How much charge puts BHe⁶⁺'s 5gγ level at −0.78125?

An electron in ℝ³ has H = −½Δ − λ(5/r_A + 2/r_B) in atomic units, with A and B fixed 1.2 apart. 5gγ is the lowest level with axial angular momentum 4. We enclose the coupling λ at which its energy is −0.78125.

Bounds are rounded outwards (lower ones down, upper ones up), and the denominator ⟨P·WP⟩ is rounded down. Gaps come from the printed bounds.

Put ξ = (r_A+r_B)/1.2, η = (r_B−r_A)/1.2 and ψ = (x+iy)⁴e^(−0.75ξ)P(ξ,η), with AB along z. Times 2r_Ar_B, the equation becomes LP = λWP, with W = 8.4ξ + 3.6η ≥ 4.8 and
LP = −(ξ²−1)(P_ξξ − 1.5P_ξ) − 10ξ(P_ξ − 0.75P) − (1−η²)(P_ηη − 0.5625P) + 10ηP_η.
L is symmetric for the weight [(ξ²−1)(1−η²)]⁴e^(−1.5ξ), under which ξ and η are independent, with ⟨ξ⟩ = 13317/2147, ⟨ξ²⟩ = 90927/2147, ⟨η²⟩ = 1/11, ⟨η⁴⟩ = 3/143, ⟨η⁶⟩ = 1/143 and ⟨η⁸⟩ = 7/2431.

λ is the lowest eigenvalue of this problem, and Temple's bound needs a floor ρ under the second. The values of 1/λ are the eigenvalues of the attraction relative to −½Δ + 0.78125. For one charge Z they are (4/5)Z times 1/5 (once), 1/6, 1/7, …, from hydrogen's levels at m = 4. By Weyl's inequality, the sum's second is at most A's second plus B's first. So 1/λ₂ ≤ (4)(1/6) + (8/5)(1/5), and ρ = 75/74 will do. Adding the two top ones already gives λ ≥ 25/28.

L acts as
L(1) = 0.5625 + 7.5ξ − 0.5625η²,
L(η) = 10.5625η + 7.5ξη − 0.5625η³,
L(η²) = −2 + 22.5625η² + 7.5ξη² − 0.5625η⁴,
so P = 12 + 4η + η² has LP = 4.75 + 90ξ + 42.25η + 30ξη + 15.8125η² + 7.5ξη² − 2.25η³ − 0.5625η⁴ and WP = 100.8ξ + 43.2η + 33.6ξη + 14.4η² + 8.4ξη² + 3.6η³.
Then ⟨P·LP⟩/⟨P·WP⟩ ≈ 6958.9978/7725.2519, the mean, is between 0.900811 and 0.900812, so λ ≤ 0.900812. The residual f = LP − 0.9WP is
4.75 − 0.72ξ + 3.37η − 0.24ξη + 2.8525η² − 0.06ξη² − 5.49η³ − 0.5625η⁴.
Averaged over η, f² is about 25.530 − 7.3467ξ + 0.53157ξ², and its exact coefficients give ⟨f²⟩ ≤ 2.48. The variance is at most ⟨f²/W⟩/⟨P·WP⟩, and W ≥ 4.8 puts that under 2.48/(4.8×7725.2519) ≤ 6.69×10⁻⁵. Temple's bound, mean − variance/(ρ − mean), is λ ≥ 0.900811 − 6.69×10⁻⁵/(75/74 − 0.900812) ≥ 0.90021.

Goerisch's device recovers what W ≥ 4.8 wastes: for any polynomial w, ⟨f²/W⟩ ≤ 2⟨fw⟩ − ⟨Ww²⟩ + ⟨(f−Ww)²⟩/4.8. From 0.517 at w = 0, the best w of degrees (0,1) in ξ and η gives 0.512 (λ ≥ 0.900222), (1,2) gives 0.143 (λ ≥ 0.900646), (1,4) gives 0.130 (λ ≥ 0.900661), (2,6) gives 0.0759 (λ ≥ 0.900723) and (4,8) gives 0.0621 (λ ≥ 0.900739).

At w = 0, dropping any term but the 12 from 12 + 4η + η² leaves [0.865, 0.903] without 4η and [0.8990, 0.9009] without η².

Lehmann's method maximizes Temple's bound over all P of given degrees in ξ and η, still with ρ = 75/74. The small w has the same degrees as P, and the large w, which the gap refers to, one more in ξ and two more in η. Each row raises whichever degree turns out to help more.
degrees | λ ≥ (small w) | λ ≥ (large w) | λ ≤ | gap/λ | time
(0,0) | 0.8671 | 0.8984 | 0.9027 | 0.48% | 1 ms
(0,1) | 0.89926 | 0.90056 | 0.90084 | 0.031% | 2 ms
(1,1) | 0.89999 | 0.90067 | 0.90081 | 0.016% | 4 ms
(1,2) | 0.900691 | 0.900754 | 0.900781 | 0.0030% | 9 ms
(2,2) | 0.9007503 | 0.9007708 | 0.9007780 | 0.00080% | 20 ms
(3,2) | 0.9007619 | 0.9007746 | 0.9007777 | 0.00034% | 30 ms
(3,3) | 0.9007733 | 0.9007758 | 0.9007775 | 0.00019% | 50 ms
(4,3) | 0.90077612 | 0.90077685 | 0.90077736 | 5.7×10⁻⁵% | 90 ms
(5,3) | 0.90077689 | 0.90077716 | 0.90077735 | 2.1×10⁻⁵% | 0.1 s

By scaling, charges 5 and 2 at the distance 1.2λ have the energy (−0.78125)/λ². By the virial theorem, distance times energy falls as they part, so BHe⁶⁺ at 1.2 has 5gγ below (−0.78125)/0.900778 ≤ −0.8673.